H in a harmonic wire, m = 1, odd in z: a two-sided bound from Temple's inequality, and the terms that raise the lower bound

An electron moves at distance r from a charge 1 fixed at the origin, and at distance ρ from the z axis. A harmonic trap centred on the origin has frequency 0 along z and 0.03 across. E is the lowest level with angular momentum 1 about the z axis that is odd in z. In atomic units
  H = −∇²/2 + V, with V = 9ρ²/20000 − 1/r.
The task is to bound E from both sides, without a basis set. Proved bounds are rounded outwards at each step, starting from unrounded values. The window and the final percentages come from the printed energies, and a number after “at most” is rounded up.

The configurations are 0 ≤ ρ ≤ r. The lowest state is unique and has no nodes beyond those that its symmetry forces, so it is χ times a function of r and ρ, where χ = (x + iy)z. As ∇²χ = 0, ∇²(χf) = χΔf, where Δf = ∇²f + 2∇χ·∇f/χ. Then
  |∇r|² = 1, |∇ρ|² = 1, ∇r·∇ρ = ρ/r, Δr = 6/r, Δρ = 3/ρ.

Let E₁ be the next level among states of this form, or the start of their continuum if there is none. On these states (H − E)(H − E₁) ≥ 0, as no level lies between. For a trial state with mean ⟨H⟩ < E₁ and variance σ² = ⟨H²⟩ − ⟨H⟩², that gives
  ⟨H⟩ − σ²/(E₁ − ⟨H⟩) ≤ E ≤ ⟨H⟩ (Temple's inequality).
E₁ may be replaced by a proved lower bound that is still above ⟨H⟩, but not by a variational estimate, which is too high. So first bound E₁ from below.

Share the kinetic energy between K = −κ∇²/2 − 1/r and L = −η²∇²/2 + 9ρ²/20000, with κ + η² = 1.
Take K first. This is hydrogen-like, with levels −1/(2κn²), and among all states with this symmetry there is one with n = 3 below those with n = 4. So its two lowest levels are at least K₀ = −1/(18κ) and K₁ = −1/(32κ).
Now take L. This is an oscillator with frequencies 0.03η across the axis and 0 along it. Motion along the axis is free, so the spectrum is continuous from its lowest point. So its two lowest levels are at least L₀ = 0.06η and L₁ = 0.06η.
By Weyl's inequality, E₁ is at least K₁ + L₀ and at least K₀ + L₁. Scan η from 0 to 0.95 in steps of 0.05. Some of the results, including the best, are:
  η | K₁ + L₀ | K₀ + L₁
  0 | −0.0313 | −0.0556
  0.3 | −0.0164 | −0.0431
  0.6 | −0.0129 | −0.0509
  0.9 | −0.1105 | −0.2384
  0.5 | −0.0117 | −0.0441
The best is η = 0.5, which proves E₁ ≥ −0.0117.

Another way is to use 1/r ≤ 1/|z|. The motions along and across the axis then separate. Along it, an odd state vanishes at z = 0, so it obeys the radial equation of a hydrogen-like s state, whose two lowest levels are −1/2 and −1/8. Across it, there is an oscillator of frequency 0.03, whose two lowest levels with this angular momentum are 0.06 and 0.12. Exciting one or the other gives at least −0.0650 or −0.3800, which proves E₁ ≥ −0.3800.

The better of these is E₁ ≥ −0.0117. Now take ψ = χP exp(−S). For any function g,
  H(χg exp(−S)) = χ(Wg + ∇S·∇g − Δg/2) exp(−S), with W = V + ΔS/2 − |∇S|²/2.
The variance is the mean square of Hψ/ψ − ⟨H⟩, the deviation of the local energy. Each round shows how much of it lies in a few regions, but chooses its term by scanning a fixed list of 19 terms for P and 3 for S, with S limited to three terms in all. A constant in a denominator is tried at two values, and the better is used. Terms are ranked by the lower bound that they give. The best term, one of the next four, the one with the lowest ⟨H⟩ and a few drawn at random are shortlisted and optimized more thoroughly, and the best of them is kept. A large variational calculation, which is no part of the proof, is done first to set the regions and the constants, to measure gains and to judge when to stop.
The tables below are only computed. Those of the shortlists use unrounded values, and leave out near-ties with the best. For each state that is kept, P is optimized again after S is rounded, and ⟨H⟩ and σ² are enclosed by quadrature with rigorous error bounds.

Start with S = 0.42r and P = 1. The local energy is
  W = 0.26/r − 0.0882 + 0.00045ρ²,
so its mean and variance follow from those of its terms, which are shown rounded:
  term | mean | covariances with the terms so far
  1/r | 0.14000 | 0.00392000
  ρ² | 45.35 | −1.58730, 1799.66
Then ⟨H⟩ ≈ −0.03139 and σ² ≤ 2.58×10⁻⁴. Temple's correction is at most 2.58×10⁻⁴/0.0196 ≤ 0.0132, which proves −0.0446 ≤ E ≤ −0.0313.

Round 1. Of four regions, which may overlap, those with the most variance are:
  region | probability | share of σ² | mean deviation there
  r > 12 | 13% | 45% | 0.015
  ρ < 3 | 11% | 28% | 0.008
  ρ > 10 | 9% | 44% | 0.028
With S = αr, some shortlisted terms for P have these values of ∇S·∇g − Δg/2:
  g = r² − ρ²: −3 + 2αr − 2αρ²/r
  g = r: α − 3/r
  g = r³: 3αr² − 12r
  g = ρ⁶/r⁴: −24ρ⁴/r⁴ + 26ρ⁶/r⁶ + 2αρ⁶/r⁵
With all the parameters optimized again for each shortlisted term:
  term | its coefficient | ⟨H⟩ | σ² | lower bound
  r² − ρ² in P | 0.0053 | −0.031956 | 2.11×10⁻⁴ | −0.04236
  r in P | 0.34 | −0.032162 | 1.21×10⁻⁴ | −0.03806
  ρ² in S | 0.0067 | −0.033274 | 2.06×10⁻⁵ | −0.03423
  r² in S | 0.0075 | −0.032295 | 8.36×10⁻⁵ | −0.03635
  r³ in P | −0.000085 | −0.032072 | 1.56×10⁻⁴ | −0.03973
  ρ⁶/r⁴ in P | −0.0026 | −0.032419 | 1.45×10⁻⁴ | −0.03939
Keep ρ² in S. Rounded, S = 0.34r + 0.0068ρ² and P = 1.
Then ⟨H⟩ ≈ −0.0332460 and σ² ≤ 2.13×10⁻⁵. Temple's correction is at most 2.13×10⁻⁵/0.0215 ≤ 9.91×10⁻⁴, which proves −0.034237 ≤ E ≤ −0.033245.

Round 2. Of four regions, which may overlap, those with the most variance are:
  region | probability | share of σ² | mean deviation there
  r > 12 | 14% | 49% | 0.0068
  ρ < 3 | 10% | 8% | 0.0036
  ρ > 10 | 6% | 34% | 0.007
With S = αr + βρ², some shortlisted terms for P have these values of ∇S·∇g − Δg/2:
  g = ρ⁴: −12ρ² + 4αρ⁴/r + 8βρ⁴
  g = r²ρ²: −4r² − 11ρ² + 4αrρ² + 4βr²ρ² + 4βρ⁴
  g = r²: −7 + 2αr + 4βρ²
With all the parameters optimized again for each shortlisted term:
  term | its coefficient | ⟨H⟩ | σ² | lower bound
  ρ⁴ in P | −0.0000055 | −0.0333526 | 1.35×10⁻⁵ | −0.033975
  r²ρ² in P | −0.0000048 | −0.0334155 | 9.75×10⁻⁶ | −0.033864
  r² − ρ² in S | 0.0031 | −0.0334905 | 4.66×10⁻⁶ | −0.033704
  r² in S | 0.0031 | −0.0334905 | 4.66×10⁻⁶ | −0.033704
  r² in P | −0.0016 | −0.0334834 | 5.40×10⁻⁶ | −0.033731
  ρ²/(200 + r²) in P | 1.3 | −0.0334847 | 3.09×10⁻⁶ | −0.033626
Keep ρ²/(200 + r²) in P, although r² in S gives a lower ⟨H⟩. Rounded, S = 0.35r + 0.0093ρ² and P = 1 + 1.26ρ²/(200 + r²).
Then ⟨H⟩ ≈ −0.0334887 and σ² ≤ 3.02×10⁻⁶. Temple's correction is at most 3.02×10⁻⁶/0.0217 ≤ 1.40×10⁻⁴, which proves −0.033629 ≤ E ≤ −0.033488.

Round 3. Of four regions, which may overlap, those with the most variance are:
  region | probability | share of σ² | mean deviation there
  r > 12 | 12% | 51% | 0.0025
  ρ < 3 | 10% | 24% | −0.0005
  ρ > 10 | 5% | 23% | 0.0002
With S = αr + βρ², some shortlisted terms for P have these values of ∇S·∇g − Δg/2:
  g = ρ²/(50 + r²): −4/(50 + r²) + 2αρ²/(r(50 + r²)) + 4βρ²/(50 + r²) + 11ρ²/(50 + r²)² − 2αrρ²/(50 + r²)² − 4βρ⁴/(50 + r²)² − 4r²ρ²/(50 + r²)³
  g = ρ²: −4 + 2αρ²/r + 4βρ²
  g = r: −3/r + α + 2βρ²/r
With all the parameters optimized again for each shortlisted term:
  term | its coefficient | ⟨H⟩ | σ² | lower bound
  ρ²/(50 + r²) in P | 0.088 | −0.03348438 | 3.01×10⁻⁶ | −0.0336224
  r² in P | −0.0013 | −0.03352160 | 6.96×10⁻⁷ | −0.0335535
  ρ² in P | −0.0032 | −0.03350188 | 1.86×10⁻⁶ | −0.0335871
  r² − ρ² in S | 0.0016 | −0.03352511 | 3.30×10⁻⁷ | −0.0335402
  r in P | 0.065 | −0.03351701 | 1.05×10⁻⁶ | −0.0335651
Keep r² − ρ² in S. Rounded, S = 0.333r + 0.0096ρ² + 0.0016(r² − ρ²) and P = 1 + 0.9ρ²/(200 + r²).
Then ⟨H⟩ ≈ −0.03352510 and σ² ≤ 3.36×10⁻⁷. Temple's correction is at most 3.36×10⁻⁷/0.0218 ≤ 1.55×10⁻⁵, which proves −0.0335406 ≤ E ≤ −0.0335250.

Round 4. Of four regions, which may overlap, those with the most variance are:
  region | probability | share of σ² | mean deviation there
  r > 12 | 11% | 49% | −0.0002
  ρ < 3 | 11% | 13% | −0.00035
  ρ > 10 | 5% | 27% | −0.0001
With S = αr + βρ² + γ(r² − ρ²), some shortlisted terms for P have these values of ∇S·∇g − Δg/2:
  g = ρ²/r: −4/r + 4ρ²/r³ + αρ²/r² + 4βρ²/r − 2βρ⁴/r³ − 2γρ²/r + 2γρ⁴/r³
  g = ρ⁴/r: −12ρ²/r + 6ρ⁴/r³ + 3αρ⁴/r² + 8βρ⁴/r − 2βρ⁶/r³ − 2γρ⁴/r + 2γρ⁶/r³
  g = ρ⁴/r²: −12ρ²/r² + 11ρ⁴/r⁴ + 2αρ⁴/r³ + 8βρ⁴/r² − 4βρ⁶/r⁴ − 4γρ⁴/r² + 4γρ⁶/r⁴
  g = ρ²: −4 + 2αρ²/r + 4βρ²
With all the parameters optimized again for each shortlisted term:
  term | its coefficient | ⟨H⟩ | σ² | lower bound
  ρ²/r in P | 0.0011 | −0.03352511 | 3.23×10⁻⁷ | −0.0335399
  ρ⁴/r in P | 0.00010 | −0.03352677 | 1.33×10⁻⁷ | −0.0335328
  ρ⁴/r² in P | 0.00053 | −0.03352662 | 1.44×10⁻⁷ | −0.0335332
  ρ² in P | −0.0025 | −0.03352696 | 8.72×10⁻⁸ | −0.0335310
Keep ρ² in P. Rounded, S = 0.335r + 0.0077ρ² + 0.0014(r² − ρ²) and P = 1 + 1.04ρ²/(200 + r²) − 0.0025ρ².
Then ⟨H⟩ ≈ −0.033526883 and σ² ≤ 8.99×10⁻⁸. Temple's correction is at most 8.99×10⁻⁸/0.0218 ≤ 4.13×10⁻⁶, which proves −0.03353102 ≤ E ≤ −0.03352688.

Round 5. Of four regions, which may overlap, those with the most variance are:
  region | probability | share of σ² | mean deviation there
  r < 5 | 11% | 28% | −0.00007
  r > 12 | 11% | 38% | −0.00024
  ρ < 3 | 11% | 23% | 0.00005
With S = αr + βρ² + γ(r² − ρ²), some shortlisted terms for P have these values of ∇S·∇g − Δg/2:
  g = ρ⁴: −12ρ² + 4αρ⁴/r + 8βρ⁴
  g = r²ρ²: −4r² − 11ρ² + 4αrρ² + 4βr²ρ² + 4βρ⁴ + 4γr²ρ² − 4γρ⁴
  g = r²: −7 + 2αr + 4βρ² + 4γr² − 4γρ²
  g = ρ⁴/r³: −12ρ²/r³ + 15ρ⁴/r⁵ + αρ⁴/r⁴ + 8βρ⁴/r³ − 6βρ⁶/r⁵ − 6γρ⁴/r³ + 6γρ⁶/r⁵
With all the parameters optimized again for each shortlisted term:
  term | its coefficient | ⟨H⟩ | σ² | lower bound
  ρ⁴ in P | 0.0000013 | −0.033527236 | 5.45×10⁻⁸ | −0.03352973
  r²ρ² in P | 0.00000066 | −0.033527020 | 8.25×10⁻⁸ | −0.03353080
  r² in P | 0.00025 | −0.033527003 | 8.34×10⁻⁸ | −0.03353082
  ρ⁴/r³ in P | 0.0012 | −0.033527224 | 4.60×10⁻⁸ | −0.03352933
  ρ⁴/r² in P | 0.00021 | −0.033527289 | 4.71×10⁻⁸ | −0.03352945
Keep ρ⁴/r³ in P, although ρ⁴/r² in P gives a lower ⟨H⟩. Rounded, S = 0.3347r + 0.0077ρ² + 0.00138(r² − ρ²) and P = 1 + ρ²/(200 + r²) − 0.00247ρ² + 0.001ρ⁴/r³.
Then ⟨H⟩ ≈ −0.033527192 and σ² ≤ 4.77×10⁻⁸. Temple's correction is at most 4.77×10⁻⁸/0.0218 ≤ 2.19×10⁻⁶, which proves −0.03352939 ≤ E ≤ −0.03352719.

Round 6. Of four regions, which may overlap, those with the most variance are:
  region | probability | share of σ² | mean deviation there
  r < 5 | 11% | 31% | −0.00009
  r > 12 | 11% | 45% | −0.00015
  ρ < 3 | 11% | 28% | 0.00007
With S = αr + βρ² + γ(r² − ρ²), some shortlisted terms for P have these values of ∇S·∇g − Δg/2:
  g = 1/(200 + r²): 7/(200 + r²)² − 2αr/(200 + r²)² − 4βρ²/(200 + r²)² − 4γr²/(200 + r²)² + 4γρ²/(200 + r²)² − 4r²/(200 + r²)³
  g = rρ⁴: −12rρ² − 7ρ⁴/r + 5αρ⁴ + 8βrρ⁴ + 2βρ⁶/r + 2γrρ⁴ − 2γρ⁶/r
With all the parameters optimized again for each shortlisted term:
  term | its coefficient | ⟨H⟩ | σ² | lower bound
  1/(200 + r²) in P | 20 | −0.033527341 | 3.23×10⁻⁸ | −0.03352882
  rρ⁴ in P | 0.000000047 | −0.033527313 | 3.67×10⁻⁸ | −0.03352899
  ρ²/r in P | 0.0013 | −0.033527221 | 3.98×10⁻⁸ | −0.03352904
  ρ⁴ in P | 0.00000079 | −0.033527321 | 3.57×10⁻⁸ | −0.03352895
  ρ⁴/r² in P | 0.000095 | −0.033527282 | 4.21×10⁻⁸ | −0.03352921
Keep 1/(200 + r²) in P. Rounded, S = 0.3326r + 0.0077ρ² + 0.00126(r² − ρ²) and P = 1 + 1.12ρ²/(200 + r²) − 0.00267ρ² + 0.0012ρ⁴/r³ + 19.4/(200 + r²).
Then ⟨H⟩ ≈ −0.033527329 and σ² ≤ 3.33×10⁻⁸. Temple's correction is at most 3.33×10⁻⁸/0.0218 ≤ 1.53×10⁻⁶, which proves −0.03352886 ≤ E ≤ −0.03352732.
Only six rounds were planned, so stop here.

The window is 1.5×10⁻⁶ wide, at most 1.7×10⁻⁵ of the binding energy below the continuum for this symmetry at 0.06. The large variational calculation gives E ≈ −0.03352750 and E₁ ≤ 0.0119 (computed). So 88% of the window lies below E, and a better bound on E₁ could cut Temple's correction by at most 52%.